Anticommutation bounds for the Kitaev model in a field on a 16-site fragment of the honeycomb lattice

With Pauli matrices X, Y, Z on 16 sites, H is the sum of
−2XᵢXⱼ on i–j = 2–3, 4–7, 5–8, 9–10, 13–15, 14–16
−3YᵢYⱼ on i–j = 3–5, 6–9, 7–10, 8–11, 12–14
−ZᵢZⱼ on i–j = 1–3, 2–4, 7–8, 9–12, 10–13, 14–15
−2Zᵢ on every site
Bound its lowest eigenvalue E₀.

Bounds, including those on the stars' eigenvalues, are rounded outwards (lower ones down, upper ones up). Percentages come from the printed bounds.

The 33 terms alone give E₀ ≥ −22×2 − 5×3 − 6×1 = −65. If strings P anticommute in pairs, (Σ cP)² = Σ c². Split H into such groups, and add up their minima:
  −2X₂X₃ − 3Y₃Y₅ − 2Z₃ ≥ −√17
  −2X₄X₇ − 3Y₇Y₁₀ − 2Z₇ ≥ −√17
  −2X₅X₈ − 3Y₈Y₁₁ − 2Z₈ ≥ −√17
  −2X₉X₁₀ − 3Y₆Y₉ − 2Z₉ ≥ −√17
  −2X₁₃X₁₅ − 2Z₁₃ ≥ −√8
  −2X₁₄X₁₆ − 3Y₁₂Y₁₄ − 2Z₁₄ ≥ −√17
  the 16 terms left, one by one, ≥ −26
So E₀ ≥ −5×√17 − √8 − 6×1 − 10×2 ≥ −49.444.

Halving some terms between two groups does better:
  −X₂X₃ − 1.5Y₃Y₅ − 2Z₃ ≥ −√7.25
  −X₂X₃ − 2Z₂ ≥ −√5
  −X₄X₇ − 1.5Y₇Y₁₀ − 2Z₇ ≥ −√7.25
  −X₄X₇ − 2Z₄ ≥ −√5
  −X₅X₈ − 1.5Y₃Y₅ − 2Z₅ ≥ −√7.25
  −X₅X₈ − 1.5Y₈Y₁₁ − 2Z₈ ≥ −√7.25
  −X₉X₁₀ − 1.5Y₆Y₉ − 2Z₉ ≥ −√7.25
  −X₉X₁₀ − 1.5Y₇Y₁₀ − 2Z₁₀ ≥ −√7.25
  −X₁₃X₁₅ − 2Z₁₃ ≥ −√5
  −X₁₃X₁₅ − 2Z₁₅ ≥ −√5
  −X₁₄X₁₆ − 1.5Y₁₂Y₁₄ − 2Z₁₄ ≥ −√7.25
  −X₁₄X₁₆ − 2Z₁₆ ≥ −√5
  −1.5Y₆Y₉ − 2Z₆ ≥ −2.5
  −1.5Y₈Y₁₁ − 2Z₁₁ ≥ −2.5
  −1.5Y₁₂Y₁₄ − 2Z₁₂ ≥ −2.5
  the 7 terms left, one by one, ≥ −8
So E₀ ≥ −7×√7.25 − 5×√5 − 3×2.5 − 6×1 − 2 ≥ −45.529.

Or split H into stars, each with the field on a site and half of each of its bonds. Their lowest eigenvalues are at least −2.5 for {1,6,11}, −2.693 for {2,4,5,13,15}, −3.083 for {3,7,8,9,10,14}, −2.916 for {12} and −2.237 for {16}, so E₀ ≥ −44.616.

From above, take a stabilizer state with Z₁ = Z₂ = Z₃ = Z₄ = Z₅ = Z₆ = Z₇ = Z₈ = Z₉ = Z₁₀ = Z₁₁ = Z₁₂ = Z₁₃ = Z₁₄ = Z₁₅ = Z₁₆ = +1. Then Z₁Z₃ = Z₁·Z₃ = +1, Z₂Z₄ = Z₂·Z₄ = +1, Z₇Z₈ = Z₇·Z₈ = +1, Z₉Z₁₂ = Z₉·Z₁₂ = +1, Z₁₀Z₁₃ = Z₁₀·Z₁₃ = +1 and Z₁₄Z₁₅ = Z₁₄·Z₁₅ = +1. The other 11 terms average 0, as each anticommutes with one of these (X₂X₃ with Z₂, X₄X₇ with Z₄, X₅X₈ with Z₅, X₉X₁₀ with Z₉, X₁₃X₁₅ with Z₁₃, X₁₄X₁₆ with Z₁₄, Y₃Y₅ with Z₃, Y₆Y₉ with Z₆, …). So E₀ ≤ −16×2 − 6×1 = −38.

A Lanczos vector on 65,536 states certifies E₀ ≤ −43.77862. Relative to that upper bound, the groups are 4.0% off, the stars 1.9% and the stabilizer state 13%. A moment bound minimizes ⟨H⟩ requiring only ⟨O†O⟩ ≥ 0, for O in the span of 1 and:
  the 48 single Paulis (184 moments after symmetry): E₀ ≥ −45.613, 4.2% off
  the 33 terms, knowing only which anticommute (Lovász): E₀ ≥ −44.306, 1.2% off
  the terms, with their true products (497 moments, 0.1 s): E₀ ≥ −43.966, 0.43% off
  + all strings on a site or bond (1734 moments, 2 s): E₀ ≥ −43.7825, 0.0089% off
  + products of touching terms (2324 moments, 5 s): E₀ ≥ −43.7793, 0.0016% off

Uncertified means of each type of term:
term | Lovász | last relaxation | a ground state
XX | 0.346 | 0.300 | 0.300
YY | 0.494 | 0.469 | 0.469
ZZ | 0.832 | 0.798 | 0.798
Z | 0.867 | 0.886 | 0.886